Barta bounds for the 8hδ level of ON¹⁴⁺ at R = 4

An electron in ℝ³ has H = −½Δ − 8/r_A − 7/r_B in atomic units, with A and B fixed 4 apart. With ξ = (r_A+r_B)/4 and η = (r_B−r_A)/4, 8hδ is ρ²e^(2iφ)f(ξ)g(η), in cylindrical ρ and φ, where f has 2 nodes and g has 3 nodes. We enclose its energy E without any integral.

Bounds are rounded outwards (lower ones down, upper ones up). Gaps come from the printed bounds.

For E = −(1/8)p², 2r_Ar_B(H−E) acts on fg as the sum of
X = −(ξ²−1)∂² − 6ξ∂ + p²(ξ²−1) − 60ξ and Y = −(1−η²)∂² + 6η∂ + p²(1−η²) − 4η.
X's third eigenvalue α and Y's fourth β grow with p and cancel at 8hδ, so α + β ≥ 0 at some p proves E ≥ −(1/8)p². Barta's inequality, applied between the nodes, keeps them within the ranges of Xf/f and Yg/g for trial functions with the right numbers of nodes. These ratios have poles unless Xf and Yg vanish at the nodes.

From below, take p = 3.795, t = (ξ−1)/(ξ+1) in [0,1), and f = (ξ+1)^(4.9052) e^(−3.795ξ)h(t). Then Xf/f has the term (7.59×7.9052 − 60)ξ ≥ 0.000468, and the rest is −51.9461 − 33.8714t − [t(1−t)²h″ + (3 − 7.3696t − 10.8104t²)h′]/h. Put h = (t−0.20084)(t−0.3995)exp(∫v dt) with v ≈ 0.8575 − 0.2422t, which makes Xf vanish at 0.20084 and 0.3995. That makes the rest
−32.0718 − 1.3838t + 3.8102t² − 3.0314t³ + 0.5326t⁴ − 0.0586t⁵,
whose turning and end values are −32.0718 at t = 0, −32.2250 at 0.25, −32.0907 at 0.76 and −32.2030 at 1. Adding the ξ term's 0.000468, α ≥ −32.225.
Put g = (η+0.5831)(η−0.0773)(η−0.6637)exp(∫v dη) with v = ℓ + (η+0.5831)(η−0.0773)(η−0.6637)(−0.0805), where ℓ ≈ 0.3385 + 1.1164η − 0.0638η² has the least degree that makes Yg vanish at −0.5831, 0.0773 and 0.6637. Then Yg/g = 14.4020 − 4η − 14.4020η² − (1−η²)(1.2600 + 0.6688η + 1.0399η² − 0.1712η³ − 0.1821η⁴ + 0.0082η⁵ + 0.0065η⁶) + 6η(0.3361 + 1.1470η − 0.0511η² − 0.0805η³) − (−19.1113 − 2.6148η − 7.2225η² + 0.3318η³ + 0.483η⁴), the last bracket coming from differentiating the factor (η+0.5831)(η−0.0773)(η−0.6637). That is
32.2534 − 0.0377η − 0.0771η² + 0.2019η³ + 0.2560η⁴ − 0.1795η⁵ − 0.1885η⁶ + 0.0082η⁷ + 0.0065η⁸,
whose turning and end values are 32.2572 at η = −1, 32.2418 at −0.68, 32.2568 at −0.17, 32.2419 at 0.33, 32.2773 at 0.83 and 32.2432 at 1. So β ≥ 32.241, α + β ≥ 0.016, and E ≥ −(1/8)(3.795)² ≥ −1.8003. Here and below, coefficients are shown rounded, but each step and value uses the exact ones.

From above, take p = 3.79, and f = (ξ+1)^(4.915) e^(−3.79ξ)h(t). Then Xf/f has the term (7.58×7.915 − 60)ξ ≤ −0.0043, and the rest is −52.0007 − 33.9872t − [t(1−t)²h″ + (3 − 7.33t − 10.83t²)h′]/h. Put h = (t−0.2016)(t−0.4002)exp(∫v dt) with v ≈ 0.8936 − 0.3403t, which makes Xf vanish at 0.2016 and 0.4002. That makes the rest
−32.3042 − 0.4629t + 2.8205t² − 4.1145t³ + 0.8397t⁴ − 0.1158t⁵,
whose turning and end values are −32.3042 at t = 0, −32.3264 at 0.11, −32.2811 at 0.41 and −33.3372 at 1. Adding the ξ term's −0.0043, α ≤ −32.285.
Put g = (η+0.583)(η−0.077)(η−0.663)exp(∫v dη) with v = ℓ + (η+0.583)(η−0.077)(η−0.663)(−0.083), where ℓ ≈ 0.3389 + 1.1070η − 0.0747η² has the least degree that makes Yg vanish at −0.583, 0.077 and 0.663. Then Yg/g = 14.3641 − 4η − 14.3641η² − (1−η²)(1.2517 + 0.6428η + 1.0058η² − 0.1963η³ − 0.1852η⁴ + 0.0102η⁵ + 0.0069η⁶) + 6η(0.3364 + 1.1385η − 0.0617η² − 0.083η³) − (−19.1497 − 2.6598η − 7.1795η² + 0.3961η³ + 0.498η⁴)
= 32.2621 + 0.0357η − 0.1074η² + 0.0730η³ + 0.1950η⁴ − 0.2065η⁵ − 0.1921η⁶ + 0.0102η⁷ + 0.0069η⁸,
whose turning and end values are 32.2520 at η = −1, 32.2174 at −0.66, 32.2661 at 0.33 and 32.0769 at 1. So β ≤ 32.267, α + β ≤ −0.018, and E ≤ −(1/8)(3.79)² ≤ −1.7955.

At p = 3.795, α's floor −32.225 becomes −35.84 with the node 0.20084 at 0.19084, −88.39 with the node 0.20084 at 0.21084, −101.10 with the node 0.3995 at 0.3895 and −35.89 with the node 0.3995 at 0.4095. At p = 3.795, β's floor 32.241 becomes 28.76 with the node −0.5831 at −0.6331, 21.62 with the node −0.5831 at −0.5331, 26.64 with the node 0.0773 at 0.0273, 27.38 with the node 0.0773 at 0.1273, 18.15 with the node 0.6637 at 0.6137, 27.10 with the node 0.6637 at 0.7137 and 32.10 without the coefficient −0.0805. Without (ξ+1)^(4.9052), Xf/f would fall like −37.23ξ and give no bound.

Tuning p, the nodes and the polynomials in the two exponents, of the listed degrees in t and η, gives these bounds on E. It starts from a fit to the finite-difference results below. The slack is how far the floors lie under α and β at the true p.
degrees | lower | upper | gap/(−E) | slack under α, β | time
2, 3 | −1.803 | −1.792 | 0.61% | 0.05, 0.1 | 70 ms
2, 4 | −1.7998 | −1.7971 | 0.15% | 0.05, 0.01 | 80 ms
3, 5 | −1.79818 | −1.79770 | 0.027% | 0.0009, 0.006 | 80 ms
3, 6 | −1.79801 | −1.79778 | 0.013% | 0.0009, 0.0004 | 90 ms
4, 7 | −1.797979 | −1.797958 | 0.0012% | 0.0002, 9×10⁻⁵ | 0.1 s
5, 9 | −1.7979700 | −1.7979685 | 8.3×10⁻⁵% | 6×10⁻⁶, 5×10⁻⁶ | 0.2 s

Finite differences, uncertified, give E ≈ −1.79797 and α = −β ≈ −32.24, with f vanishing at t ≈ 0.201 and 0.400 and g vanishing at η ≈ −0.583, 0.077 and 0.663.